Extending a lower bound as orbitals are added: 8 electrons in 6 orbitals of the molecule N=CN=O

The molecule CH₂N₂O (SMILES N=CN=O, with its heavy atoms numbered from the left). Bond lengths in Å: N1–C 1.28; N3–O 1.21. We keep 8 electrons in 6 localized RHF/6-31G orbitals, and freeze the other 22. Filled in the mean field: 1 = sp(N3), 2 = π(N3–O), 3 = sp(N1), 4 = π(N1–C). Empty: 5 = π*(N3–O), 6 = π*(N1–C).

Let a_p and b_p remove an up and a down electron from orbital p, and E_pq = a_p†a_q + b_p†b_q. Then H = Σ h_pq E_pq + ½ Σ (pq|rs) (E_pq E_rs − δ_qr E_ps) is defined by these rounded integrals, with h_pq = h_qp and (pq|rs) = (qp|rs) = (rs|pq). Any others are set to zero. That can drop small repulsion integrals. With that and the rounding, this H is only a model of the active space. Energies are in millihartree.
h11 = −3198, h22 = −2853, h33 = −2972, h44 = −2866, h55 = −2728, h66 = −2602, h12 = 18, h13 = −12, h14 = 42, h15 = 23, h16 = 54, h23 = −34, h24 = −58, h25 = −341, h26 = 8, h34 = 6, h35 = −2, h36 = 7, h45 = −23, h46 = −149, h56 = 32
(11|11) = 773, (11|22) = 447, (11|33) = 204, (11|44) = 268, (11|55) = 538, (11|66) = 312, (22|22) = 565, (22|33) = 179, (22|44) = 226, (22|55) = 559, (22|66) = 247, (33|33) = 753, (33|44) = 470, (33|55) = 198, (33|66) = 464, (44|44) = 488, (44|55) = 253, (44|66) = 492, (55|55) = 605, (55|66) = 282, (66|66) = 524
(12|12) = 25, (15|15) = 46, (16|16) = 34, (25|25) = 188, (34|34) = 36, (36|36) = 38, (46|46) = 151
(11|16) = −108, (11|24) = 25, (11|25) = 149, (11|35) = 19, (11|45) = 35, (11|46) = −49, (11|56) = 16, (22|16) = −47, (22|25) = −55, (22|26) = 19, (22|35) = 23, (22|45) = 38, (22|46) = −30, (33|14) = 29, (33|16) = 48, (33|25) = 27, (33|26) = −18, (33|35) = −38, (33|45) = −36, (33|46) = 154, (33|56) = −20, (44|16) = 42, (44|25) = 41, (44|35) = −16, (44|45) = −30, (44|46) = 35, (55|16) = −61, (55|25) = 21, (55|26) = 18, (55|35) = 24, (55|45) = 41, (55|46) = −39, (66|16) = 38, (66|25) = 52, (66|45) = −28
(12|15) = 33, (14|46) = 29, (16|25) = −23, (24|25) = 20, (34|36) = 35, (46|56) = −21

We have numbered the empty orbitals roughly in order of falling occupation, from a preliminary diagonalization of the whole active space. We begin with orbitals 1 to 5, dropping every term of H that has another, and then bring back orbital 6. H, E₀, the operators and the sums over orbitals always refer to the orbitals kept so far.

E₀ is the lowest energy of this finite-basis H for 8 electrons with total spin 0. ⟨H⟩ is linear in the moments γ_pq = ⟨E_pq⟩ and Γ(pq|rs) = ⟨E_pq E_rs⟩ − δ_qr γ_ps, the spin-free one- and two-electron reduced density matrices (RDMs). As H is real, we can take the state to be real, with γ_pq = γ_qp and Γ(pq|rs) = Γ(rs|pq) = Γ(qp|sr). Minimizing ⟨H⟩ over all values of the moments that meet a chosen set of necessary conditions is a semidefinite program, and gives a lower bound (the variational 2-RDM method, or bootstrap).

Our operators are the excitations E_pq, the triplet excitations M_pq = √6 b_p†a_q, the singlet pairs S_pq = b_q a_p + b_p a_q, the triplet pairs T_pq = √6 a_q a_p, the hole pairs S† and T†, and c_p = √2 a_p and c†. The square roots only clear fractions. Averaging a state over all directions of its spin leaves γ and Γ unchanged, so we always do so, for trial states too. Then γ and Γ determine the averages of our operators' products. Normal ordering gives
⟨E_pq†E_rs⟩ = δ_pr γ_qs + Γ(qp|rs)
⟨M_pq†M_rs⟩ = 3δ_pr γ_qs − Γ(qp|rs) − 2Γ(qs|rp)
⟨T_pq†T_rs⟩ = Γ(pr|qs) − Γ(ps|qr)
For holes, add 2δ_pq w_rs + 2δ_rs w_pq − δ_ps w_rq − δ_rq w_ps to each Γ(pq|rs), where w = δ − γ.

The N-representability conditions that we impose are:
- Sum rules, two for the number of electrons and one for the total spin: Σ γ_pp = 8, Σ_r Γ(pq|rr) = 7γ_pq and Σ_r Γ(pr|rq) = −2γ_pq.
- Box bounds: 0 ≤ γ_pp ≤ 2, 0 ≤ Γ(pp|qq) ≤ 4, and any other γ is within ±1 and Γ within ±2.
- ⟨A†A⟩ ≥ 0 for each single operator A above.
- The square O†O has ⟨O†O⟩ ≥ 0 for every real combination O of the operators in a chosen basis, so that their moment matrix ⟨A†B⟩ is positive semidefinite. It has a block for each type of operator, and the constant 1 counts as type E. Complete blocks give the P (S, T), Q (S†, T†) and G (E, M) conditions. With only two holes, as at the start, Q alone would already be exact.

This H is small enough to diagonalize, so we do that first. To make a trial state, we take the main kets of the exact lowest state, and optimize and round their amplitudes. This trial state, which we don't normalize, gives an upper bound. In its kets, pq creates the singlet pair a_p†b_q† + a_q†b_p†, and pp creates a_p†b_p†.
ψ = 50|11 22 33 44⟩ − 11|11 33 44 55⟩ − 4|15 22 33 44⟩ − 2|11 22 33 45⟩ − 2|22 33 44 55⟩ − |11 22 35 44⟩ + |11 25 33 44⟩ + |12 33 44 55⟩
Its energy is U ≈ −14193.866, and its correlation energy, counted from its first ket, is 49. The orbitals hold 1.98, 1.91, 2.00, 2.00 and 0.11 electrons. By the gap we mean U minus the lower bound, and by a gain or loss a rise or fall of the lower bound. We also solve with complete blocks beforehand, and use that bound and E₀ to judge our progress and decide when to stop.

We start with the operators that come nearest to annihilating ψ, those whose ⟨A†A⟩ in ψ is under 0.7 times its average over all states with this number and spin:
Block E: all but the constant, E11, E22, E33, E44, E51, E52, E53 and E54
Block M: all but M51, M52, M53 and M54
Block S: S15, S25, S35, S45, S55
Block S†: all but S55†
Block T: T15, T25, T35, T45
Block c: c5
Block c†: all but c5†
The bound is then −14695.

At each step we look for single operators or small groups that would rule out the current minimizer, and shortlist them, mainly by cheap estimates that use ψ. We try each candidate by solving again, and keep the one that raises the bound most per operator. Those that we show or work through are picked afterwards: the winner, and a sample that favours large gains and violations. Choices are made before rounding, and ties or very near ties are broken arbitrarily. Gains, losses and computed bounds follow from the rounded gaps, so a very small gain or loss shows as zero. Moments, matrix entries, weights and other diagnostics are each rounded from unrounded values, so they can disagree in the last digits, or show as zero when small. Numbers are computed in floating point unless they are called proved. Proved bounds are rounded outwards, and the windows between them come from the printed numbers, as do percentages. By the minimizer we mean the optimal moments, taken near their analytic centre if they aren't unique.

The dual solution is a certificate: it writes ⟨H⟩ as the bound plus nonnegative terms, such as weighted squares. A term's slack is its value in ψ, so the slacks add up to the gap and show where the bound, or ψ, falls short. In a tight certificate, an operator's square can therefore have a large weight only if the operator nearly annihilates ψ. A certificate's split into squares isn't unique, so squares that we quote in different places can come from different splits. In tables, O combines the new operators, and perhaps some already in the basis, so that its square has a negative average at the minimizer.

Step 1. The gap is 501. We try 41 candidates, and show 7.
Slack in each block or other part of the certificate, leaving out any that rounds to zero: box bounds 465, single operators 13, E 4, M 8, S 1, S† 9, c† 1.
Terms with most slack, taking at most one from each block: 188(2 + Γ(25|25)) has 299; 46(2 + Γ(15|15)) has 89.
add | O | ⟨O†O⟩ | in ψ | gain
E53 | E13 + E23 − 0.7 E53 | −1.8 | 0.89 | 73
M51 | M15 − 0.6 M51 | −5.0 | 1.8 | 166
M52 | M25 − 0.6 M52 | −5.0 | 0.83 | 410
S22 | S55 + 0.6 S22 | −3.4 | 0.57 | 308
S34 | S35 + 0.4 S34 | −0.48 | 0.37 | 23
S55† | S11† + S22† + S55† | −12 | 2.1 | 501
T12, T13, T14 | T15 + 0.3 T12 + 0.3 T13 + 0.3 T14 | −3.8 | 1.7 | 73
We keep S55†, which puts a singlet pair into π*(N3–O). To see why S22† and S55† go together, note that S22†|11 33 44 55⟩ = S55†|11 22 33 44⟩. These kets have amplitudes −11 and 50 in ψ, so they cancel in S22† + 0.22 S55†. Its square averages to 0 in ψ, against 0.18 for S22† alone. The new certificate has S55† in the square of S22† + 0.26 S55† + 0.24 S11† − 0.24 S15† + …, with weight 179, and its cross terms with S55† supply all of the coefficient 188 of Γ(25|25) in ⟨H⟩.

With 1 operator added, the gap is 0.399. We stop here, and accept this gap against the 0.360 that complete blocks would leave. We try removing each operator in turn, and drop 18 that add little. We keep these, with a gap of 0.405:
Complete blocks: S†
Block E: all but the constant, E11, E22, E33, E44, E51, E52, E53 and E54
Block M: all but M13, M24, M25, M33, M51, M52, M53 and M54

The sum-of-squares certificate for the conditions that we chose, rounded to rational numbers and verified in exact arithmetic, proves E₀ ≥ −14194.272.

With the trial state, we have proved −14194.272 ≤ E₀ ≤ −14193.866, a window of 0.406, or 0.83% of ψ's correlation energy. Our earlier diagonalization gave E₀ ≈ −14194.227, so the lower bound is off by 0.045 and the upper by 0.361.

Now bring back orbital 6, π*(N1–C). That can lower E₀, so the last lower bound need not hold.

As before, we first diagonalize H, solve with complete blocks, and make a trial state:
ψ = 200|11 22 33 44⟩ − 45|11 33 44 55⟩ − 42|11 22 33 66⟩ − 17|15 22 33 44⟩ − 9|11 22 33 45⟩ + 9|11 33 55 66⟩ − 8|22 33 44 55⟩ − 6|11 22 44 66⟩ + 6|12 33 44 55⟩ + 6|14 22 33 66⟩ − 5|11 22 35 44⟩ + 4|11 25 33 44⟩ + 4|15 22 33 66⟩ − 4|22 33 44 66⟩ − 3|11 22 33 46⟩ − 3|11 22 36 44⟩ + 3|11 26 33 44⟩ + 3|16 25 33 44⟩ + 2|11 22 35 66⟩ − 2|11 23 44 55⟩ − 2|16 22 33 45⟩ + 2|22 33 55 66⟩ + |11 22 34 66⟩ + |11 33 45 66⟩ + |11 44 55 66⟩ − |12 33 55 66⟩ − |14 33 55 66⟩ − |16 22 35 44⟩ − |25 33 44 66⟩ + |33 44 55 66⟩
Its energy is U ≈ −14229.247, and its correlation energy, counted from its first ket, is 84. The orbitals hold 1.98, 1.90, 2.00, 1.91, 0.12 and 0.09 electrons.

With the basis that we have, the bound is −18939.

No operator in the basis acts on the new orbital yet. So for as long as box bounds account for over 30% of the gap, we try whole classes of operators that do, and keep the class that gains most per operator if it closes at least a fifth of the gap. The gap is 4710.
Slack by part: box bounds 4390, single operators 14, E 33, M 14, S† 259.
Terms with most slack: 265(2 + Γ(33|46)) has 519; 201(2 − Γ(11|16)) has 400; 141(2 − Γ(11|46)) has 287.
The off-diagonal moments that lower the minimizer's energy most, relative to ψ, are Γ(33|46) = −2 (−0.04 in ψ; coefficient 308 in ⟨H⟩, counting every term with this moment), Γ(11|16) = 2 (0.00 in ψ; coefficient −216 in ⟨H⟩), γ25 = 0.53 (0.03 in ψ; coefficient −682 in ⟨H⟩) and Γ(16|55) = 2 (0.00 in ψ; coefficient −122 in ⟨H⟩).
add | gain
E16, E26, E36, E46, E56 | 805
E16, E26, E36, E46, E56, E61, E62, E63, E64, E65, E66 | 2174
E61, E62, E63, E64, E65 | 738
M16, M26, M36, M46, M56 | 1896
M16, M26, M36, M46, M56, M61, M62, M63, M64, M65, M66 | 3488
M61, M62, M63, M64, M65 | 1769
S16, S26, S36, S46, S56, S66 | 267
S16†, S26†, S36†, S46†, S56†, S66† | 2517
T16, T26, T36, T46, T56 | 9
T16†, T26†, T36†, T46†, T56† | 83
We keep S16†, S26†, S36†, S46†, S56† and S66†.

The gap is 2193.
Terms with most slack: 298(2 − Γ(34|63)) has 589; 120(2 − Γ(16|55)) has 239; 92(2 − Γ(16|22)) has 182.
Off the diagonal, the energy is lowered most by Γ(33|46) = −1.64 (−0.04 in ψ; coefficient 308 in ⟨H⟩), Γ(16|55) = 2 (0.00 in ψ; coefficient −122 in ⟨H⟩), Γ(11|46) = 2 (−0.04 in ψ; coefficient −98 in ⟨H⟩) and Γ(11|25) = −0.61 (0.06 in ψ; coefficient 298 in ⟨H⟩).
add | gain
E16, E26, E36, E46, E56 | 1311
E16, E26, E36, E46, E56, E61, E62, E63, E64, E65, E66 | 1588
E61, E62, E63, E64, E65 | 1087
M16, M26, M36, M46, M56 | 811
M16, M26, M36, M46, M56, M61, M62, M63, M64, M65, M66 | 1240
M61, M62, M63, M64, M65 | 559
S16, S26, S36, S46, S56, S66 | 64
T16, T26, T36, T46, T56 | 2
T16†, T26†, T36†, T46†, T56† | 37
We keep E16, E26, E36, E46 and E56.

If a square averages to −v at the minimizer, forcing it up to zero should raise the bound by about kv²/2, where k is its stiffness. A new operator often gains more than that, since it allows other squares too. One extra solve gives the stiffness of every square: 1/k = gᵀ(∇²Φ)⁻¹g, where g is the gradient of that average with respect to the independent moments, and Φ = −μ Σ log det is the interior-point solver's barrier, summed over the blocks and scalar inequalities, at the central path's point with μ = gap/200. These estimates can be a poor guide, so we leave them out at steps where box bounds account for much of the gap.

Step 1. The gap is 882. We try 30 candidates, and show 10.
Slack by part: box bounds 159, single operators 73, E 45, M 12, S† 593.
(a) The minimizer has Γ(33|46) = −1.90 (−0.04 in ψ; coefficient 308 in ⟨H⟩), Γ(33|33) = 0 (1.99 in ψ), Γ(46|64) = −1.07 (−0.01 in ψ; coefficient 151 in ⟨H⟩), γ33 = 1.00 and γ66 = 1.18. For O = E46 + 0.8 E33,
⟨O†O⟩ = [γ66 + Γ(46|64)] + 0.64[γ33 + Γ(33|33)] + 1.6Γ(33|46) = 0.11 + 0.64 − 3.04 = −2.29, against 2.6 in ψ.
Adding E33 would give the enlarged matrix the lowest eigenvalue −2.6, whose eigenvector's square has stiffness 120, which suggests a gain of 406. It gains 258.
(b) The minimizer has Γ(15|26) = −2 (−0.03 in ψ; coefficient 0 in ⟨H⟩), γ11 = 0.92, Γ(15|51) = −0.17 and Γ(26|62) = −1.01. For O = E26 + 0.9 E51,
⟨O†O⟩ = [γ66 + Γ(26|62)] + 0.81[γ11 + Γ(15|51)] + 1.8Γ(15|26) = 0.17 + 0.61 − 3.60 = −2.82, against 1.5 in ψ.
Adding E51 would give eigenvalue −2.1 and stiffness 71, so we expect 157. It gains 139.
(c) The minimizer has Γ(22|55) = 2.50 (0.05 in ψ) and γ11 = 0.92 (1.98 in ψ). For A = M25, B = M21, C = M41 and D = M11,
⟨A†A⟩ = 3γ55 − 2Γ(22|55) − Γ(25|52) = 0.38
⟨A†B⟩ = 3γ15 − Γ(12|25) − 2Γ(15|22) = −0.12, ⟨B†B⟩ = 3γ11 − 2Γ(11|22) − Γ(12|21) = 0.24
⟨A†C⟩ = −Γ(14|25) − 2Γ(15|24) = −0.26, ⟨B†C⟩ = −2Γ(11|24) − Γ(12|41) = −0.03, ⟨C†C⟩ = 3γ11 − 2Γ(11|44) − Γ(14|41) = 0.29
⟨A†D⟩ = −Γ(11|25) − 2Γ(12|51) = −0.96, ⟨B†D⟩ = −3Γ(11|12) = −0.29, ⟨C†D⟩ = −3Γ(11|14) = 0.23, ⟨D†D⟩ = 3γ11 − 3Γ(11|11) = 2.76
So O = A + 0.6B + 0.5C + 0.4D has ⟨O†O⟩ = −0.26, against 0.51 in ψ.
Adding M25 would give eigenvalue −0.28 and stiffness 82, so we expect 3. It gains 7.
Gains from other candidates: E53 → 65; E61 → 127; M36 → 55; M51 → 43; M63 → 59; T12, T15 and T56 → 129; T34† and T36† → 352.
We keep E33, which counts the electrons in sp(N1). The new certificate has E33 in the square of E55 − 0.96 E33 − 0.82 E16 − 0.8 E46 + …, with weight 45, and its cross terms with E33 supply 69 of the coefficient 308 of Γ(33|46) in ⟨H⟩.

Step 2. The gap is 624. We try 30 candidates.
Slack by part: box bounds 92, single operators 12, E 195, M 3, S† 322.
Off the diagonal, the energy is lowered most by Γ(11|25) = −0.92 (0.06 in ψ; coefficient 298 in ⟨H⟩), Γ(33|46) = −0.83 (−0.04 in ψ; coefficient 308 in ⟨H⟩) and Γ(25|52) = −0.76 (−0.02 in ψ; coefficient 188 in ⟨H⟩).
As a check, we then solve for each operator not yet in block E, with these gains: the constant → 152; E11 → 236; E22 → 104; E44 → 58; E51 → 85; E52 → 91; E53 → 13; E54 → 4; E61 → 121; E62 → 61; E63 → 11; E64 → 15; E65 → 25; E66 → 117.
And for each not yet in block M: M13 → 1; M16 → 30; M24 → 1; M25 → 1; M26 → 2; M33 → 6; M36 → 35; M46 → 4; M51 → 13; M52 → 1; M53 → 1; M54 → 0; M56 → 18; M61 → 23; M62 → 2; M63 → 1; M64 → 0; M65 → 47; M66 → 6.
The best of these is also the best of our candidates. We keep E11, which counts the electrons in sp(N3). Note that E11|11 22 33 44⟩ = E33|11 22 33 44⟩. So this ket of ψ is annihilated by E11 − E33. Its square averages to 0.031 in ψ, against 3.9 for E11 alone. The new certificate has E11 in the square of E33 − 0.77 E11 + 0.53 E16 + 0.4 E46 + …, with weight 110, and its cross terms with E11 supply −67 of the coefficient −98 of Γ(11|46) in ⟨H⟩.

Step 3. The gap is 388. We try 29 candidates, and show 9.
Terms with most slack: the square of S66† + 0.64 S16† + 0.46 S44† + 0.26 S46† + … with weight 38 has 116; 41(2 − Γ(16|25)) has 80.
Off the diagonal, the energy is lowered most by γ25 = 0.18 (0.03 in ψ; coefficient −682 in ⟨H⟩), Γ(16|25) = 2 (0.05 in ψ; coefficient −46 in ⟨H⟩) and γ46 = 0.27 (−0.02 in ψ; coefficient −298 in ⟨H⟩).
add | lowest eigenvector of the enlarged matrix | eigenvalue −v | eigenvector's square in ψ | k | kv²/2 | gain
E22 | 0.6 E22 − 0.5 E46 − 0.5 E33 − 0.2 E16 + … | −1.4 | 0.09 | 140 | 137 | 129
E52 | 0.7 E16 − 0.6 E52 + 0.1 E12 − 0.1 E14 + … | −1.6 | 0.60 | 120 | 154 | 99
E61 | 0.7 E25 − 0.6 E61 − 0.1 E33 + 0.1 E46 + … | −1.4 | 0.78 | 110 | 108 | 86
E66 | 0.7 E66 − 0.4 E55 − 0.4 E45 − 0.3 E11 + … | −1.2 | 0.21 | 120 | 86 | 124
M16, M52 | 0.8 M16 − 0.4 M52 − 0.3 M14 + 0.2 M12 + … | −1.5 | 0.91 | 43 | 48 | 48
M62 | 0.7 M62 + 0.5 M15 + 0.5 M42 + 0.1 M35 + … | −1.0 | 2.4 | 20 | 10 | 21
T12, T25, T56 | 0.7 T56 + 0.6 T12 − 0.3 T25 | −1.8 | 1.9 | 55 | 89 | 41
T12, T56 | 0.8 T56 + 0.6 T12 | −1.5 | 2.2 | 85 | 96 | 33
T12†, T56† | 0.8 T12† + 0.6 T56† | −3.0 | 1.8 | 110 | 495 | 88
We keep E22, which counts the electrons in π(N3–O). The sum E22 + E55 counts the electrons in π(N3–O) and π*(N3–O) together, and that number fluctuates much less than its parts: its variance is 0.027 in ψ, against 0.18 for E22 alone. The new certificate has E22 in the square of E33 + 0.62 E46 − 0.55 E55 − 0.55 E22 + 0.32 E16 + …, with weight 113, and its cross terms with E22 supply −40 of the coefficient −94 of Γ(16|22) in ⟨H⟩.

Step 4. The gap is 259.4. We try 30 candidates, and show 10.
Slack by part: box bounds 92, single operators 13, E 40, M 2, S† 112.
Terms with most slack: 35(2 − Γ(16|25)) has 67; the square of S44† + 0.97 S66† − 0.37 S45† + 0.36 S16† + … with weight 27 has 60.
Off the diagonal, the energy is lowered most by γ25 = 0.19 (0.03 in ψ; coefficient −682 in ⟨H⟩), Γ(16|25) = 2 (0.05 in ψ; coefficient −46 in ⟨H⟩) and Γ(25|52) = −0.47 (−0.02 in ψ; coefficient 188 in ⟨H⟩).
add | O | ⟨O†O⟩ | in ψ | gain
1 | E55 − 0.9 E16 + 0.7 E11 − 1.5 | −0.55 | 0.19 | 117.2
E51 | E26 + 0.8 E51 | −2.0 | 1.2 | 76.6
E52 | E16 − 0.8 E52 | −2.0 | 1.1 | 85.2
E54 | E24 + E36 − 0.6 E34 + 0.5 E54 | −0.25 | 0.50 | 5.4
E61 | E25 − 0.8 E61 | −2.2 | 1.2 | 93.0
M25 | M25 − M35 + 0.7 M11 − 0.7 M41 + 0.7 M55 + 0.3 M42 | −0.16 | 0.51 | 1.1
M56 | M56 + 0.5 M55 | −1.0 | 0.28 | 21.0
M66 | M45 + 0.4 M22 + 0.4 M66 + 0.3 M11 + 0.3 M43 + 0.1 M44 | −0.050 | 0.035 | 2.4
T12, T56 | T56 + 0.7 T12 | −2.4 | 2.7 | 38.6
T12†, T56† | T12† + 0.7 T56† | −4.1 | 2.5 | 87.6
We keep the constant.

Step 5. The gap is 142.2. We try 29 candidates, and show 8.
Terms with most slack: 46(2 − Γ(16|25)) has 90.
(a) The minimizer has Γ(16|25) = 2 (0.05 in ψ; coefficient −46 in ⟨H⟩), γ22 = 1.89, γ66 = 0.24, Γ(16|61) = −0.13 and Γ(25|52) = −0.21. For O = E16 − 0.7 E52,
⟨O†O⟩ = [γ66 + Γ(16|61)] + 0.49[γ22 + Γ(25|52)] − 1.4Γ(16|25) = 0.11 + 0.82 − 2.80 = −1.87, against 0.85 in ψ.
Adding E52 would constrain Γ(16|25), whose box-bound term has slack 90. It gains 93.2.
(b) The minimizer has γ55 = 0.32, Γ(11|55) = 0.50, Γ(15|26) = −1.96, Γ(15|51) = −0.22, Γ(22|66) = 0.37 and Γ(26|62) = −0.17. For O = M15 + 0.4 M62,
⟨O†O⟩ = [3γ55 − 2Γ(11|55) − Γ(15|51)] + 0.16[3γ22 − 2Γ(22|66) − Γ(26|62)] − 0.8[Γ(15|26) + 2Γ(16|25)] = 0.18 + 0.82 − 1.63 = −0.63, against 0.82 in ψ.
Adding M62 would constrain Γ(16|25), whose box-bound term has slack 90. It gains 28.5.
(c) The minimizer has Γ(33|44) = 3.33 (3.81 in ψ) and γ66 = 0.24 (0.09 in ψ). For A = T34† and B = T36†,
⟨A†A⟩ = 6 − 3γ33 − 3γ44 + Γ(33|44) − Γ(34|43) = 0
⟨A†B⟩ = −3γ46 + Γ(33|46) − Γ(34|63) = −0.13, ⟨B†B⟩ = 6 − 3γ33 − 3γ66 + Γ(33|66) − Γ(36|63) = 0.06
So O = A + 0.8B has ⟨O†O⟩ = −0.17, against 0.003 in ψ.
Adding T34† and T36† gains 6.2.
Gains from other candidates: E51 → 72.0; E61 → 82.7; M56 → 7.6; M65 → 1.8; T12† and T56† → 72.7.
We keep E52, which moves an electron from π(N3–O) to π*(N3–O). Note that E25|11 33 44 55⟩ = E52|11 22 33 44⟩. These kets have amplitudes −45 and 200 in ψ, so they cancel in E25 + 0.23 E52. Its square averages to 0.0063 in ψ, against 0.10 for E25 alone. The new certificate has E52 in the square of E25 + 0.73 E11 − 0.63 E16 + 0.34 E52 − 1.76 + …, with weight 107, and its cross terms with E52 supply all of the coefficient −46 of Γ(16|25) in ⟨H⟩.

Step 6. The gap is 49.0. We try 29 candidates, and show 8.
Off the diagonal, the energy is lowered most by Γ(46|46) = −0.60 (−0.40 in ψ; coefficient 151 in ⟨H⟩), Γ(25|52) = −0.18 (−0.02 in ψ; coefficient 188 in ⟨H⟩), γ25 = 0.07 (0.03 in ψ; coefficient −682 in ⟨H⟩) and Γ(33|46) = −0.10 (−0.04 in ψ; coefficient 308 in ⟨H⟩).
add | eigenvector | −v | in ψ | k | kv²/2 | gain
E51 | 0.7 E26 + 0.5 E15 − 0.3 E31 + 0.2 E51 + … | −0.057 | 0.057 | 16 | <0.1 | 2.2
E53 | 0.5 E33 + 0.4 E13 + 0.3 E25 − 0.1 E53 + … | −0.030 | 0.030 | 28 | <0.1 | 2.0
E64 | 0.8 E46 + 0.3 E64 + 0.2 E33 − 0.2 E55 + … | −0.19 | 0.049 | 38 | 0.7 | 26.9
E66 | 0.6 E66 − 0.5 E55 + 0.4 E25 + 0.3 E56 + … | −0.20 | 0.092 | 230 | 4.6 | 9.5
M56 | 0.8 M56 + 0.5 M55 − 0.2 M15 − 0.1 M45 + … | −0.50 | 0.21 | 23 | 2.9 | 5.7
M56, M65 | 0.7 M56 + 0.7 M65 + 0.3 M55 − 0.05 M14 + … | −2.3 | 0.28 | 1.0 | 2.6 | 7.2
S44, S66 | S66 + 0.3 S44 | −0.30 | 0.059 | 160 | 7.2 | 7.1
T34†, T36† | 0.8 T34† + 0.6 T36† | −0.088 | 0.0018 | 680 | 2.6 | 5.0
We keep E64, which moves an electron from π(N1–C) to π*(N1–C). Note that E46|11 22 33 66⟩ = E64|11 22 33 44⟩. These kets have amplitudes −42 and 200 in ψ, so they cancel in E46 + 0.21 E64. Its square averages to 0.0032 in ψ, against 0.087 for E46 alone. The new certificate has E64 in the square of E46 + 0.57 E33 − 0.29 E11 + 0.24 E64 + …, with weight 172, and its cross terms with E64 supply 84 of the coefficient 151 of Γ(46|46) in ⟨H⟩.

Steps 7 to 14, showing only what we keep:
step | gap | add | O | ⟨O†O⟩ | in ψ | gain
7 | 22.05 | E65 | E56 − E65 | −1.6 | 0.20 | 4.63
8 | 17.42 | E44 | E25 − 0.4 E44 + 0.31 E11 + 0.23 E52 | −0.025 | 0.040 | 3.95
9 | 13.47 | E61 | E25 − 0.4 E16 + 0.3 E52 − 0.14 E61 | −0.024 | 0.035 | 3.05
10 | 10.42 | E51 | E31 − 0.9 E36 − 0.7 E26 − 0.4 E15 + 0.3 E41 − 0.13 E51 | −0.011 | 0.030 | 1.54
11 | 8.88 | M62 | M22 + 0.07 M62 | −0.015 | 0.026 | 0.86
12 | 8.02 | E54 | E36 − 0.8 E34 − 0.3 E14 + 0.2 E43 + 0.08 E54 + 0.02 E44 | −0.0012 | 0.0069 | 0.60
13 | 7.42 | M16 | M16 + 0.9 M22 − 0.7 M15 + 0.6 M11 + 0.5 M12 | −0.050 | 0.023 | 0.46
14 | 6.96 | E53 | (no short one found with round coefficients and a sizeable violation) | – | – | 0.29

With 25 operators added, the gap is 6.67. We stop here to keep the program small. We try removing each operator in turn, and drop E13, E23, M31, M34, M42, M43 and M45, which add little. The gap is then 6.91.

The sum-of-squares certificate for the conditions that we chose, rounded to rational numbers and verified in exact arithmetic, proves E₀ ≥ −14236.16. These are some of its main squares:
weight | operator | slack
278 | E55 + 0.95 E22 + 0.85 E11 − 3.93 + … | 1.4
206 | E46 + 0.45 E33 + 0.23 E14 − 0.8 + … | 0.5
181 | E25 + 0.24 E52 + 0.22 E11 − 0.2 E16 + … | 0.6
109 | S22† − 0.38 S25† + 0.23 S55† + 0.15 S11† + … | 0.1
69 | S44† + 0.31 S46† + 0.21 S66† − 0.19 S14† + … | 0.2
The sum E22 + E55 counts the electrons in π(N3–O) and π*(N3–O) together, and that number fluctuates much less than its parts: its variance is 0.027 in ψ, against 0.21 for E55 alone.

With the trial state, we have proved −14236.16 ≤ E₀ ≤ −14229.24, a window of 6.92, or 8.2% of ψ's correlation energy. Our earlier diagonalization gave E₀ ≈ −14229.83, so the lower bound is off by 6.33 and the upper by 0.59.

Here is a summary, with the gaps that complete blocks would leave, alone and with the T1 and T2 conditions (⟨O†O + OO†⟩ ≥ 0 for every cubic O):
orbitals | operators kept | gap | with P, Q and G | with T1 and T2 too
5 | 49 | 0.405 | 0.360 | 0.360
6 | 67 | 6.91 | 2.890 | 0.618